Two-sided bounds on the π ionization energies of NH₂CHCHCHCHCHCHNH₂

C₆H₁₀N₂ is the planar all-trans zigzag NH₂–CH–CH–CH–CH–CH–CH–NH₂, numbered 1 to 8 in that order. Its chain bonds lie in the yz plane at ±30° to +y, with the even atoms towards +z, and all its angles are 120°. Its bonds, and their symmetric copies, are N1–C2 = 1.38, C2–C3 = 1.37, C3–C4 = 1.45, C4–C5 = 1.37, N–H = 1.01 and C–H = 1.09 Å. Ĥ is the Coulomb Hamiltonian of 10 π electrons (50 more are frozen) in 8 orbitals: π₁² π₂² π₃² π₄² π₅² of Hartree–Fock (RHF) in cc-pVDZ, and the 3 virtual π combinations closest to the STO-3G space. Its rounded integrals define a finite-basis problem, not the continuum one. Energies are in eV, with totals counted from E(RHF) = −341.883 Eh. The Fock levels are π₁ −13.37 (24% each on N1 and N8), π₂ −13.20 (30% each on N1 and N8), π₃ −10.98 (28% each on C4 and C5), π₄ −8.48 (25% each on C3 and C6), π₅ −5.67 (15% each on C4 and C5), π₆ 6.07 (22% each on C2 and C7), π₇ 9.44 (23% each on C2 and C7) and π₈ 11.97 (26% each on C4 and C5). Percentages are uncertified weights of orbitals on atoms and, below, of vectors in excitations i → a of the RHF determinant (only the largest are listed).

ψ is the lowest of 600 ¹Ag states (in C₂h). Bound the vertical ionization energies I₁ ≤ I₂ ≤ …, counted within each symmetry, to ²Au and ²Bg states of C₆H₁₀N₂⁺ in the same orbitals, with trial spaces of up to n + 1 holes and n particles (1h, 2h1p, …) and sharp floors under higher levels. Bounds are rounded outwards. Widths are taken from the printed bounds; other table entries, intermediate steps and diagnostics use unrounded values.

As exceptions, the intervals for I + ε and comparisons between bounds come from the printed numbers. In the tables, the Ritz value θ₁ is an upper bound, and so is rounded up.

A converged Temple bound fixes ψ's energy at −1.9523. Counted from there, Ritz values θ_j are upper bounds on I_j. Let W be the Gram matrix of their residuals, with W₁₁ = σ₁². Let β_m be level m + 1, rounded down after an untimed diagonalization and proved by a Cholesky factorization, so that I_(m+1) ≥ β_m. If θ_m < β_m, the eigenvalues of the m×m matrix θ_j δ_jk − W_jk/√((β_m − θ_j)(β_m − θ_k)) are lower bounds on I₁ to I_m (Lehmann; Temple for m = 1).

²Au has 1176 states, beginning with 91% π₅ hole, 77% π₃ hole, 29% π₅² → π₇ and 45% π₁ hole, and β₁ = 10.20, β₂ = 12.04 and β₃ = 12.18. The bare π₅ hole has θ = 5.668 + 1.952, and 26% of its variance is from 2h1p terms; its largest part is 8.8% π₄ π₅ → π₆. At 3h2p, θ₁ = 5.987, θ₂ = 10.397, W₁₁ = 2.944, W₂₂ = 5.869 and |W₁₂| = 0.4071. Temple gives I₁ ≥ 5.987 − 2.944/(10.20 − 5.987) ≈ 5.28. For m = 2 the diagonal is 5.987 − 2.944/6.053 = 5.50 and 10.397 − 5.869/1.643 = 6.82, and the coupling 0.4071/√(6.053×1.643) = 0.129, so I₁ ≥ 5.48 and I₂ ≥ 6.83.
space | size | ms | θ₁ | σ₁ | I₁ ≥ (m = 1) | I₁ ≥ (m = 2) | I₁ ≥ (m = 3) | I₂ without β₁
1h | 3 | 5 | 7.63 | 5.99 | −6.28 | – | – | ≤ 12.94
2h1p | 40 | 4 | 6.98 | 5.01 | −0.82 | −39.12 | – | [2.07, 11.51]
3h2p | 236 | 8 | 5.99 | 1.72 | 5.28 | 5.48 | – | [6.83, 10.40]
4h3p | 640 | 36 | 5.94 | 1.15 | 5.62 | 5.71 | −15.78 | [9.19, 10.26]
5h4p | 1015 | 140 | 5.9092 | 0.230 | 5.8968 | 5.9005 | 5.9004 | [10.141, 10.208]
6h5p | 1156 | 220 | 5.9085 | 0.108 | 5.9056 | 5.9064 | 5.9064 | [10.191, 10.206]
At 5h4p, m = 2 is 1.4 times as tight as Temple. At 4h3p, m = 3 is 68 times looser than Temple.

²Bg has 1176 states, beginning with 86% π₄ hole, 76% π₅² → π₆, 74% π₂ hole and 43% π₅² → π₈, and β₁ = 10.25, β₂ = 11.95 and β₃ = 13.35. The bare π₄ hole has θ = 8.478 + 1.952, and 26% of its variance is from 2h1p terms; its largest part is 8.7% π₃ π₄ π₅ → π₆ π₈. At 3h2p, Temple gives I₁ ≥ 8.263 − 2.122²/(10.25 − 8.263) ≈ 5.99.
space | size | ms | θ₁ | σ₁ | I₁ ≥ (m = 1) | I₁ ≥ (m = 2) | I₁ ≥ (m = 3) | I₃ without β₂
1h | 2 | 3 | 10.44 | 6.48 | – | – | – | –
2h1p | 40 | 4 | 9.51 | 5.34 | −28.48 | −87.23 | – | ≤ 13.59
3h2p | 234 | 7 | 8.27 | 2.12 | 5.99 | −4.13 | 3.78 | [7.48, 12.23]
4h3p | 640 | 36 | 8.20 | 1.48 | 7.12 | 7.54 | 7.69 | [9.82, 12.04]
5h4p | 1012 | 130 | 8.141 | 0.316 | 8.093 | 8.114 | 8.121 | [11.76, 11.96]
6h5p | 1156 | 220 | 8.1394 | 0.173 | 8.1250 | 8.1314 | 8.1335 | [11.910, 11.953]
At 6h5p, m = 3 is 2.4 times as tight as Temple. At 3h2p, m = 2 is 5.4 times looser than Temple.

The best bounds, including those from β, compare with Koopmans' theorem (ε is the Fock level, as rounded) as follows, for the distinct tabulated levels enclosed to within 2 eV:
state | largest part | I | width/I | Koopmans' −ε | I + ε
1 ²Au | 91% π₅ hole | [5.9064, 5.9085] | 0.036% | 5.67 | [0.2364, 0.2385]
1 ²Bg | 86% π₄ hole | [8.1335, 8.1394] | 0.073% | 8.48 | [−0.3465, −0.3406]
2 ²Au | 77% π₃ hole | [10.20, 10.206] | 0.059% | 10.98 | [−0.780, −0.774]
3 ²Bg | 74% π₂ hole | [11.95, 11.953] | 0.025% | 13.20 | [−1.250, −1.247]